A particle in a wavy disc with the harmonic 2

A hard wall follows (ρ cos t, ρ sin t), with ρ = 1 + 0.15 cos 2t. Bound the lowest eigenvalue λ of the continuum −∇² inside.

Bounds, including those on the sums u and v, are rounded outwards (lower ones down, upper ones up). Percentages come from the printed bounds.

The area is 1.01125π, so Faber–Krahn gives λ ≥ 5.718. In polar coordinates, these two sums solve −∇²ψ = k²ψ exactly, for k = 2.43 and 2.46:

u = J₀(2.43r) + 0.45 J₂(2.43r) cos 2θ − 0.31 J₄(2.43r) cos 4θ + 1.3 J₆(2.43r) cos 6θ
v = J₀(2.46r) + 0.44 J₂(2.46r) cos 2θ − 0.3 J₄(2.46r) cos 4θ + 1.2 J₆(2.46r) cos 6θ

Along the part of the wall that symmetry doesn't repeat, with each term rounded to three decimals and left out if that gives zero:

t | r | u on the wall | v on the wall
0° | 1.150 | −0.183 + 0.215 − 0.033 + 0.010 = 0.009 | −0.197 + 0.211 − 0.033 + 0.010 = −0.009
7.5° | 1.145 | −0.178 + 0.207 − 0.028 + 0.007 = 0.008 | −0.192 + 0.203 − 0.028 + 0.007 = −0.010
15° | 1.130 | −0.162 + 0.185 − 0.016 = 0.007 | −0.177 + 0.181 − 0.016 = −0.012
22.5° | 1.106 | −0.137 + 0.149 − 0.006 = 0.006 | −0.152 + 0.147 − 0.006 = −0.011
30° | 1.075 | −0.103 + 0.104 + 0.013 − 0.007 = 0.007 | −0.117 + 0.102 + 0.013 − 0.007 = −0.009
37.5° | 1.039 | −0.060 + 0.052 + 0.020 − 0.004 = 0.008 | −0.076 + 0.052 + 0.021 − 0.004 = −0.007
45° | 1.000 | −0.013 + 0.021 = 0.008 | −0.028 + 0.021 = −0.007
52.5° | 0.961 | 0.036 − 0.049 + 0.016 + 0.003 = 0.006 | 0.021 − 0.048 + 0.016 + 0.003 = −0.008
60° | 0.925 | 0.084 − 0.091 + 0.008 + 0.003 = 0.004 | 0.069 − 0.090 + 0.008 + 0.003 = −0.010
67.5° | 0.894 | 0.126 − 0.124 + 0.002 = 0.004 | 0.111 − 0.123 + 0.002 = −0.010
75° | 0.870 | 0.158 − 0.147 − 0.006 = 0.005 | 0.144 − 0.146 − 0.006 = −0.008
82.5° | 0.855 | 0.179 − 0.161 − 0.010 − 0.001 = 0.007 | 0.165 − 0.160 − 0.011 − 0.001 = −0.007
90° | 0.850 | 0.186 − 0.165 − 0.012 − 0.002 = 0.007 | 0.172 − 0.164 − 0.012 − 0.002 = −0.006

A fine grid with a bound on the second derivative proves u ≥ 0.0035 and v ≤ −0.0060 on the whole wall. As v(0) = 1, a nodal domain of v lies inside, so λ ≤ 2.46² = 6.0516. If u were negative somewhere inside, that nodal domain would have the level 2.43², and so by Faber–Krahn an area of at least 0.9793π. For r ≤ 0.2, |Jₘ(x)| ≤ (x/2)ᵐ/m! gives u ≥ J₀(0.486) − 0.014 > 0. The remaining area 0.97125π is too small. So u is positive, and by Barta λ ≥ 2.43² = 5.9049. Linear programs for the coefficients, which must leave a margin for the gaps in the grid, give:

highest order | lower | upper | gap/upper | time
0 | 4.37 | 8.01 | 45% | 0.2 s
2 | 5.78 | 6.16 | 6.2% | 0.2 s
4 | 5.91 | 6.02 | 1.8% | 0.3 s
8 | 5.959 | 5.973 | 0.23% | 0.4 s
14 | 5.9654 | 5.9665 | 0.018% | 0.6 s

The best lower bound, 5.9654, beats Faber–Krahn by 4.3%.